Bound states of a network with six attractive vertices and three leads

The wires are AB, AC, CF, FH, FI, IJ, IL, JL of length 1; BD, CK, DG, GH of length 2; DE, EJ, IK of length 3. Half-infinite leads start at C (two of them) and I. A continuous ψ has the energy ∫ψ′² + Σαψ(vertex)², with α = −3 at A, F and H; α = −2 at B, E and K; α = 0 at C, D and J; α = 2 at G, I and L. Count the levels λ = −κ² below the continuum, and bound them.

Bounds on λ and κ are rounded outwards (lower ones down, upper ones up), and for the supersolution κ coth κℓ is rounded down and κ/sinh κℓ up. Percentages and factors come from the printed bounds, and are rounded up.

For given vertex values, named after the vertices, the least energy is approached with ψ linear on the wires and nearly constant on the leads:

−A² − B²/2 + 5C²/2 + 4D²/3 − 4E²/3 + 3G² − 3H²/2 + 16I²/3 + 7J²/3 − 7K²/6 + 4L² − 2AB − 2AC − BD − 2CF − CK − 2DE/3 − DG − 2EJ/3 − 2FH − 2FI − GH − 2IJ − 2IK/3 − 2IL − 2JL
= −(A + B + C)² + (1/2)(B + 2C − D)² − (4/3)(E + D/4 + J/4)² + 3(G − D/6 − H/6)² − (19/12)(H + D/19 + 12F/19)² − (7/6)(K + 3C/7 + 2I/7)² + 4(L − I/4 − J/4)² + (13/6)(J + D/26 − 15I/26)² + (12/7)(C + 7D/12 − 7F/12 + I/12)² + (1489/5928)(D + 3770F/1489 − 209I/1489)² − (9303/5956)(F + 704I/1329)² + (6484/1329)I².

With five negative squares, there are exactly five negative levels.

Cutting every wire at its midpoint lowers all levels, and forcing ψ = 0 at a vertex's neighbours raises the lowest. Either way, each attractive vertex is left at the centre of a star, whose κ solves one equation.

vertex | cut star | pinned star
A | κ[2 tanh(κ/2)] = 3, κ ≤ 1.981 | κ[2 coth(κ)] = 3, κ ≥ 1.28
B | κ[tanh(κ/2) + tanh(κ)] = 2, κ ≤ 1.362 | κ[coth(κ) + coth(2κ)] = 2, κ ≥ 0.742
E | κ[2 tanh(3κ/2)] = 2, κ ≤ 1.082 | κ[2 coth(3κ)] = 2, κ ≥ 0.994
F | κ[3 tanh(κ/2)] = 3, κ ≤ 1.544 | unbound: Σ1/ℓ = 3 ≥ 3
H | κ[tanh(κ/2) + tanh(κ)] = 3, κ ≤ 1.803 | κ[coth(κ) + coth(2κ)] = 3, κ ≥ 1.4
K | κ[tanh(κ) + tanh(3κ/2)] = 2, κ ≤ 1.142 | κ[coth(2κ) + coth(3κ)] = 2, κ ≥ 0.977

So −3.93 ≤ λ₁ ≤ −1.96.

For given vertex values, the least energy plus κ²∫ψ² is a quadratic form. Its matrix Q has the diagonal α + κ×(leads) + Σκ coth κℓ and the off-diagonals −κ/sinh κℓ. At κ = 1.58, (κ coth κℓ, κ/sinh κℓ) is (1.720, 0.680) for ℓ = 1; (1.585, 0.135) for ℓ = 2; (1.580, 0.028) for ℓ = 3. Rounded down and applied to (50, 27, 5, 1, 1, 8, 1, 19, 1, 1, 1, 1), Q gives

A: 0.440×50 − 0.680×(27 + 5) = 0.24
B: 1.305×27 − 0.680×50 − 0.135×1 = 1.1
C: 8.185×5 − 0.680×(50 + 8) − 0.135×1 = 1.35
D: 4.750×1 − 0.135×(27 + 1) − 0.028×1 = 0.942
E: 1.160×1 − 0.028×(1 + 1) = 1.104
F: 2.160×8 − 0.680×(5 + 19 + 1) = 0.28
G: 5.170×1 − 0.135×(1 + 19) = 2.47
H: 0.305×19 − 0.680×8 − 0.135×1 = 0.22
I: 10.320×1 − 0.680×(8 + 1 + 1) − 0.028×1 = 3.492
J: 5.020×1 − 0.028×1 − 0.680×(1 + 1) = 3.632
K: 1.165×1 − 0.135×5 − 0.028×1 = 0.462
L: 5.440×1 − 0.680×(1 + 1) = 4.08

Such a positive vector with no negative row (a supersolution) makes Q positive semidefinite, so λ₁ ≥ −2.4964. In general Q has one negative pivot for each level below −κ². Take the pivots from A to L.

At κ = 1.572 they are 0.427, 0.202, 1.20, 4.19, 1.14, 1.71, 5.15, 0.016, 5.25, 4.91, 0.968, 5.21, and at 1.571 the negative one is H's −0.014, so −2.4712 ≤ λ₁ ≤ −2.4680.
At κ = 1.544 they are 0.383, −0.0041, 382, 4.73, 1.09, 2.07, 5.10, 0.0077, 3.08, 4.77, 1.09, 5.08, and at 1.543 the negative ones are B's −0.012 and I's −0.25, so −2.3840 ≤ λ₂ ≤ −2.3808.
At κ = 0.999 they are −0.375, 2.28, 5.95, 3.03, 0.0047, 0.815, 4.03, −1.56, 7.56, 1.40, 0.025, 3.88, and at 0.998 the negative ones are A's −0.38, H's −1.6 and J's −0.18, so −0.9981 ≤ λ₃ ≤ −0.9960.
At κ = 0.987 they are −0.389, 2.21, 5.89, 3.00, −0.019, 0.792, 4.03, −1.61, 7.50, 4.06, 0.0019, 4.13, and at 0.986 the negative ones are A's −0.39, E's −0.021, H's −1.6 and L's −45, so −0.9742 ≤ λ₄ ≤ −0.9721.
At κ = 0.262 they are −0.954, 0.592, 2.37, 0.814, −1.31, −0.479, 2.91, 0.354, −2.77, 3.11, 0.340, 0.334, and at 0.261 the negative ones are A's −0.95, E's −1.3, F's −0.48, I's −3.0 and L's −0.14, so −0.06865 ≤ λ₅ ≤ −0.06812.

Against those upper bounds, κ² of the deepest cut stars overstates the binding energies by at most 60%, 37%, a factor of 2.4, 91% and a factor of 20, and the supersolution, with κ set just above the numerical ground state's, overstates the first by at most 1.2%.